Contact wells on a ring

(a) A particle on a ring of length 5 has H = −d²/dx² − Σgᵢδ(x − xᵢ) (ħ²/2m = 1), with g = (2, 2, 3/2, 1/2) at the points 0, 1, 2, 4. Enclose the lowest energy E₀.
(b) As in (a), with g = (2, 2, 3/2, 3/2).
(c) As in (a), with g = (2, 2, 3/2, 3).

Bounds are rounded outwards (lower ones down, upper ones up). Gaps and percentages come from the rounded numbers as printed.

(a) At fixed values v on the wells, the least ∫(ψ′² + κ²ψ²) is κv·Mv. A stretch of length L adds coth κL to M's diagonal at both ends and −1/sinh κL between them. So E₀ ≥ −κ² exactly when κM − diag g ≥ 0, and as no off-diagonal entry is positive it is enough that κ(Mv)ᵢ ≥ gᵢvᵢ for one positive v. Rational e^κ makes M rational.

κ = ln 5 gives (coth, 1/sinh) = (13/12, 5/12) for L = 1 and (313/312, 25/312) for L = 2. With v = (1, 1, 1, 1),
  (4/3) ln 5 ≥ 2, as (Mv)₁ = 13/6 − 5/12 − 5/12 = 4/3
  (4/3) ln 5 ≥ 2, as (Mv)₂ = −5/12 + 13/6 − 5/12 = 4/3
  (62/39) ln 5 ≥ 3/2, as (Mv)₃ = −5/12 + 217/104 − 25/312 = 62/39
  (62/39) ln 5 ≥ 1/2, as (Mv)₄ = −5/12 − 25/312 + 217/104 = 62/39
so E₀ ≥ −ln²5 > −2.591.

κ = ln 4 gives (coth, 1/sinh) = (17/15, 8/15) for L = 1 and (257/255, 32/255) for L = 2. With v = (8, 9, 5, 3),
  (176/15) ln 4 ≥ 16, as (Mv)₁ = 272/15 − 24/5 − 8/5 = 176/15
  (202/15) ln 4 ≥ 18, as (Mv)₂ = −64/15 + 102/5 − 8/3 = 202/15
  (94/17) ln 4 ≥ 15/2, as (Mv)₃ = −24/5 + 182/17 − 32/85 = 94/17
  (26/17) ln 4 ≥ 3/2, as (Mv)₄ = −64/15 − 32/51 + 546/85 = 26/17
so E₀ ≥ −ln²4 > −1.922.

κ = ln(11/3) gives (coth, 1/sinh) = (65/56, 33/56) for L = 1 and (7361/7280, 1089/7280) for L = 2. Then v = (2, 2, 1, 1) has Mv = (23/8, 23/8, 3071/3640, 3071/3640), and κv·Mv = (23/4 + 23/4 + 3071/3640 + 3071/3640) ln(11/3) < 8 + 8 + 3/2 + 1/2 = Σgv². So E₀ ≤ −ln²(11/3) < −1.688.

So −1.922 ≤ E₀ ≤ −1.688, a gap of 13% of |E₀|. Numerically (uncertified) E₀ ≈ −1.8406. On the same scale the lower bounds −2.591 and −1.922 miss it by 41% and 4.4%, and the upper by 8.3%.

(b) κ = ln(9/2) gives (coth, 1/sinh) = (85/77, 36/77) for L = 1 and (6577/6545, 648/6545) for L = 2. With v = (2, 2, 1, 1),
  (232/77) ln(9/2) ≥ 4, as (Mv)₁ = 340/77 − 72/77 − 36/77 = 232/77
  (232/77) ln(9/2) ≥ 4, as (Mv)₂ = −72/77 + 340/77 − 36/77 = 232/77
  (7034/6545) ln(9/2) ≥ 3/2, as (Mv)₃ = −72/77 + 13802/6545 − 648/6545 = 7034/6545
  (7034/6545) ln(9/2) ≥ 3/2, as (Mv)₄ = −72/77 − 648/6545 + 13802/6545 = 7034/6545
so E₀ ≥ −ln²(9/2) > −2.27.

κ = ln 4 gives (coth, 1/sinh) = (17/15, 8/15) for L = 1 and (257/255, 32/255) for L = 2. Then v = (2, 2, 1, 1) has Mv = (44/15, 44/15, 242/255, 242/255), and κv·Mv = (88/15 + 88/15 + 242/255 + 242/255) ln 4 < 8 + 8 + 3/2 + 3/2 = Σgv². So E₀ ≤ −ln²4 < −1.92.

So −2.27 ≤ E₀ ≤ −1.92, a gap of 18% of |E₀|. Numerically (uncertified) E₀ ≈ −1.941. On the same scale the lower bound misses it by 17%, and the upper by 1.1%.

(c) κ = ln 7 gives (coth, 1/sinh) = (25/24, 7/24) for L = 1 and (1201/1200, 49/1200) for L = 2. With v = (1, 1, 1, 1),
  (3/2) ln 7 ≥ 2, as (Mv)₁ = 25/12 − 7/24 − 7/24 = 3/2
  (3/2) ln 7 ≥ 2, as (Mv)₂ = −7/24 + 25/12 − 7/24 = 3/2
  (171/100) ln 7 ≥ 3/2, as (Mv)₃ = −7/24 + 817/400 − 49/1200 = 171/100
  (171/100) ln 7 ≥ 3, as (Mv)₄ = −7/24 − 49/1200 + 817/400 = 171/100
so E₀ ≥ −ln²7 > −3.79.

κ = ln(11/2) gives (coth, 1/sinh) = (125/117, 44/117) for L = 1 and (14657/14625, 968/14625) for L = 2. With v = (3, 2, 1, 4),
  (54/13) ln(11/2) ≥ 6, as (Mv)₁ = 250/39 − 88/117 − 176/117 = 54/13
  (36/13) ln(11/2) ≥ 4, as (Mv)₂ = −44/39 + 500/117 − 44/117 = 36/13
  (3082/2925) ln(11/2) ≥ 3/2, as (Mv)₃ = −88/117 + 10094/4875 − 3872/14625 = 3082/2925
  (20732/2925) ln(11/2) ≥ 12, as (Mv)₄ = −44/39 − 968/14625 + 40376/4875 = 20732/2925
so E₀ ≥ −ln²(11/2) > −2.91.

κ = ln 5 gives (coth, 1/sinh) = (13/12, 5/12) for L = 1 and (313/312, 25/312) for L = 2. Then v = (2, 1, 1, 3) has Mv = (8/3, 11/12, 223/156, 139/26), and κv·Mv = (16/3 + 11/12 + 223/156 + 417/26) ln 5 < 8 + 2 + 3/2 + 27 = Σgv². So E₀ ≤ −ln²5 < −2.59.

So −2.91 ≤ E₀ ≤ −2.59, a gap of 12% of |E₀|. Numerically (uncertified) E₀ ≈ −2.673. On the same scale the lower bounds −3.79 and −2.91 miss it by 42% and 8.9%, and the upper by 3.1%.